Ground-state phase diagram of the 4-state Potts model on the star lattice

The infinite star lattice has sites (0,−5), (−5,0), (5,0), (3,1), (1,3), (0,5), repeated with periods (4,4) and (−4,8), with metric R² = x² + xy + y². Each site has one of 4 colours s, and H = Σ J δ(sᵢ, sⱼ), counting each pair once, with couplings labelled by symmetry class.

class | R² | example | pairs per site
1 | 3 | (5,0) to (3,1) | 1
2 | 4 | (3,1) to (1,3) | 1/2
3 | 13 | (5,0) to (1,3) | 2

Bound the ground-state energy per site, E₀, for all real J₁, J₂ and J₃.

With spatial averages P = ⟨δ(sᵢ, sⱼ)⟩, the energy per site is E = J₁P₁ + (1/2)J₂P₂ + 2J₃P₃. An inequality that holds in every state of a small cluster can be averaged over all the cluster's symmetry images. That makes it a linear constraint on these moments in any configuration, periodic or not. Below, a, b, c, … are the values on a cluster's sites, in order, and brackets give the classes of their pairs.

On the triangle a (5,0), b (3,1), c (1,3) [ab in class 1; bc in 2; ac in 3], weights 1, −1, 1 give ⟨Σ N²⟩ = 3 − 2P₁ − 2P₂ + 2P₃ ≥ 1, or L₁ = 1 − P₁ − P₂ + P₃ ≥ 0. Here N is the total weight of the sites of one colour, and 4 integers with a given sum have the least Σ N² when as equal as possible.
On the sites of L₁, weights −1, 1, 1 give ⟨Σ N²⟩ = 3 − 2P₁ + 2P₂ − 2P₃ ≥ 1, or L₂ = 1 − P₁ + P₂ − P₃ ≥ 0.
On the sites of L₁, weights 1, 1, −1 give ⟨Σ N²⟩ = 3 + 2P₁ − 2P₂ − 2P₃ ≥ 1, or L₃ = 1 + P₁ − P₂ − P₃ ≥ 0.
On the triangle a (4,−1), b (5,0), c (1,3) [ab in 1; ac, bc in 3], weights 1, 1, −1 give ⟨Σ N²⟩ = 3 + 2P₁ − 4P₃ ≥ 1, or L₄ = 1 + P₁ − 2P₃ ≥ 0.
On a (4,−1), b (5,0), c (3,1), d (1,3) [ab, ac, bc in 1; cd in 2; ad, bd in 3], weights 1, 1, 1, −1 give ⟨Σ N²⟩ = 4 + 6P₁ − 2P₂ − 4P₃ ≥ 1+1, or L₅ = 1 + 3P₁ − P₂ − 2P₃ ≥ 0.

These, with the obvious P₁ ≥ 0, P₂ ≥ 0 and P₃ ≥ 0, enclose a polytope with 7 vertices. As E is linear, its least value at a vertex bounds E₀ from below.

vertex | k with Lₖ = 0 | P₁ | P₂ | P₃ | E
I | 1, 2, 3, 4 | 1 | 1 | 1 | (2J₁ + J₂ + 4J₃)/2
II | 1, 2 | 1 | 0 | 0 | J₁
III | 2, 4 | 1/3 | 0 | 2/3 | (J₁ + 4J₃)/3
IV | 1, 3, 5 | 0 | 1 | 0 | J₂/2
V | 4, 5 | 0 | 0 | 1/2 | J₃
VI | 3, 4, 5 | 1/3 | 2/3 | 2/3 | (J₁ + J₂ + 4J₃)/3
VII | – | 0 | 0 | 0 | 0

Periodic structures realize these:
I: colour 1 everywhere.
II: colour 1 where x − y ≡ 1 mod 3; otherwise colour 2 (6-site cell).
III: colour 1 where 2x + y ≡ 4, 5 mod 6; otherwise colour 2 (6-site cell).
IV: colour 1 where 4x − y ≡ 1, 11 mod 12; colour 2 for 5, 7; otherwise colour 3 (6-site cell).
V: colour 1 where 4x − y ≡ 7, 8 mod 12; colour 2 for 1, 5; otherwise colour 3 (6-site cell).
VI: colour 1 where x − y ≡ 1, 2, 3 mod 8; otherwise colour 2 (12-site cell).
VII: colour 1 at (−1,−3), (4,−3), (7,0), (−4,3), (1,3), (1,8); colour 2 at (1,−9), (1,−4), (4,−1), (−9,1), (−4,1), (−1,4); colour 3 at (0,−5), (5,−5), (−5,0), (5,0), (−5,5), (0,5); otherwise colour 4, with periods (8,8), (−8,16) (24-site cell).

As all 7 are realized, the bound is always exact. A realized vertex is a ground state wherever no adjacent vertex (in brackets) is lower:
I: J₂ + 4J₃ ≤ 0 (II), 4J₁ + 3J₂ + 4J₃ ≤ 0 (III), J₁ + 2J₃ ≤ 0 (IV), 4J₁ + J₂ + 4J₃ ≤ 0 (VI).
II: J₂ + 4J₃ ≥ 0 (I), 2J₃ ≥ J₁ (III), J₂ ≥ 2J₁ (IV), J₁ ≤ 0 (VII).
III: 4J₁ + 3J₂ + 4J₃ ≥ 0 (I), J₁ ≥ 2J₃ (II), J₁ + J₃ ≤ 0 (V).
IV: J₁ + 2J₃ ≥ 0 (I), 2J₁ ≥ J₂ (II), 2J₃ ≥ J₂ (V), 2J₁ + 8J₃ ≥ J₂ (VI), J₂ ≤ 0 (VII).
V: J₁ + J₃ ≥ 0 (III), J₂ ≥ 2J₃ (IV), J₁ + J₂ + J₃ ≥ 0 (VI), J₃ ≤ 0 (VII).
VI: 4J₁ + J₂ + 4J₃ ≥ 0 (I), J₂ ≥ 2J₁ + 8J₃ (IV), J₁ + J₂ + J₃ ≤ 0 (V).
VII: J₁ ≥ 0 (II), J₂ ≥ 0 (IV), J₃ ≥ 0 (V).

The last table starts from the box in which each moment has its own range, and admits the Lₖ by cluster size. It counts the region's vertices and those that a structure realizes. The searches whose results were kept took under 0.01 s, with candidate clusters and inequalities already listed.

inequalities | vertices | realized | relative volume
none | 8 | 4 | 2.40
up to 3 sites | 7 | 6 | 1.03
up to 4 sites | 7 | 7 | 1.00